²¹⁵Pb in the g9/2–i11/2–j15/2 shell model with a surface delta force, spin 3/2

²¹⁵Pb is modelled as seven neutrons outside an inert ²⁰⁸Pb core, in the finite basis of the orbits 1g9/2, 0i11/2 and 0j15/2 at ε = 0, 0.8 and 1.4 MeV. They interact only through the surface delta force −4πA δ(Ω₁₂), with all radial integrals set to 1 and A = 0.12 MeV. Bound E, the lowest of the 10,841 levels with spin I = 3/2 and either parity.

Bounds are rounded outwards (lower ones down, upper ones up). Gaps come from the printed numbers.

Diagonal elements of the interaction V, in MeV:
g9/2–g9/2, J = 0, 2, 4, 6, 8: −0.60, −0.15, −0.08, −0.04, −0.02
g9/2–i11/2, J = 1…10: 0, −0.02, 0, −0.03, 0, −0.06, 0, −0.09, 0, −0.22
g9/2–j15/2, J = 3…12: −0.47, 0, −0.19, 0, −0.12, 0, −0.08, 0, −0.04, 0
i11/2–i11/2, J = 0, 2, 4, 6, 8, 10: −0.72, −0.18, −0.09, −0.06, −0.04, −0.02
i11/2–j15/2, J = 2…13: 0, −0.02, 0, −0.03, 0, −0.05, 0, −0.07, 0, −0.11, 0, −0.24
j15/2–j15/2, J = 0, 2, 4, 6, 8, 10, 12, 14: −0.96, −0.24, −0.13, −0.09, −0.06, −0.04, −0.03, −0.02
Between J = 0 pairs in g9/2, i11/2, j15/2, V ≈ [−0.60, −0.66, −0.76; −0.66, −0.72, −0.83; −0.76, −0.83, −0.96].

Average over all determinants of (g9/2)⁷. Pair counts times means of the unrounded V are 21·(−0.0667) for g9/2–g9/2. With Σε = 0, this centroid, taken without regard to spin, is −1.40.

H is the sum over 21 pairs of V + (ε₁ + ε₂)/6, whose lowest eigenvalues are at least −2.016 (J = 0⁺), −0.364 (J = 2⁺), −0.250 (J = 3⁻) and −0.164 (J = 4⁺). So E ≥ 21·(−2.016) ≥ −42.34. By Sasaki's bound one pair state holds at most (7 − 1)/2 = 3 pairs, so filling the multiplets gives E ≥ 3·(−2.016) + 15·(−0.364) + 3·(−0.250) ≥ −12.26.

Minimizing ⟨H⟩ over two-body density matrices that obey necessary conditions gives a lower bound. Coupled to good angular momentum, the matrix has 91 entries, with ⟨I²⟩ = 15/4 (which fixes the spin only on average). D, Q and G require ⟨O†O⟩ ≥ 0 for O = aa, a†a† and a†a, and T1 and T2 require ⟨O†O + OO†⟩ ≥ 0 for a†a†a† and a†a†a, in blocks labelled by the rank and parity of O. Where a row's optimum clearly violates a block not yet imposed, one is named.
conditions | blocks, largest size | E ≥ | gap | violated eigenvalue | time
D | 25, 4 | −24.36 | 979% | G(1⁺): −0.97 | 30 ms
DQ | 50, 4 | −24.36 | 979% | G(1⁺): −0.97 | 70 ms
DG | 53, 5 | −3.99 | 85% | T2(5/2⁺): −0.22 | 90 ms
DQG | 78, 5 | −3.99 | 85% | T2(5/2⁺): −0.22 | 0.1 s
+T1 | 117, 24 | −3.99 | 85% | T2(5/2⁺): −0.090 | 0.6 s
+T2 | 160, 73 | −3.92 | 82% | – | 5 s
From above, diagonalization in the better parity sector (260,494 states, 140 s) gives −2.05. So −3.92 ≤ E ≤ −2.05 MeV, with the lower bound from the +T2 row, whose own certificate isn't printed. Gaps to that upper bound are shares of 2.28 MeV, the depth of V's lowest eigenvalue.

In the trial state, the DQG certificate's squares make up its gap of 1.94 MeV (G 98%, D 2%). Of its 28 G blocks, these matter most. Listed, from unrounded values, are the lowest eigenvalue at the DQ optimum, the MeV lost if the block is dropped, its squares' value in the trial state, and the main transitions in its leading square.
block | eigenvalue | loss | value | transitions
(1⁺) | −0.97 | 1.2 | 0.09 | 32% i11/2→g9/2, 24% j15/2→j15/2, 19% g9/2→g9/2
(3⁻) | −0.65 | 0.063 | 0.11 | 72% j15/2→g9/2, 14% j15/2→i11/2, 8% g9/2→j15/2
(7⁺) | −0.97 | 0.055 | 0.17 | 61% j15/2→j15/2, 36% g9/2→g9/2
(5⁺) | −0.97 | 0.038 | 0.22 | 70% j15/2→j15/2, 19% g9/2→g9/2, 5% i11/2→g9/2
(3⁺) | −0.97 | 0.027 | 0.59 | 65% j15/2→j15/2, 27% g9/2→g9/2, 7% i11/2→g9/2
(2⁻) | −0.83 | 0.010 | 0.002 | 69% j15/2→i11/2, 31% i11/2→j15/2

The orbits' occupations (uncertified), and the number of pairs in the fullest J = 0 state:
optimum | g9/2 | i11/2 | j15/2 | pairs
DQ | 1.93 | 2.73 | 2.34 | 12.89
DQG | 4.87 | 1.31 | 0.81 | 2.57
+T1 | 4.87 | 1.31 | 0.81 | 2.57
+T2 | 4.83 | 1.34 | 0.82 | 2.58
diagonalization | 5.82 | 0.77 | 0.41 | 0.91

With ⟨H⟩ ≤ −2.05 added, the last rung proves that the lowest state has, on average, 1.51 to 7.00 nucleons in g9/2, 0.00 to 4.46 in i11/2 and 0.00 to 3.37 in j15/2.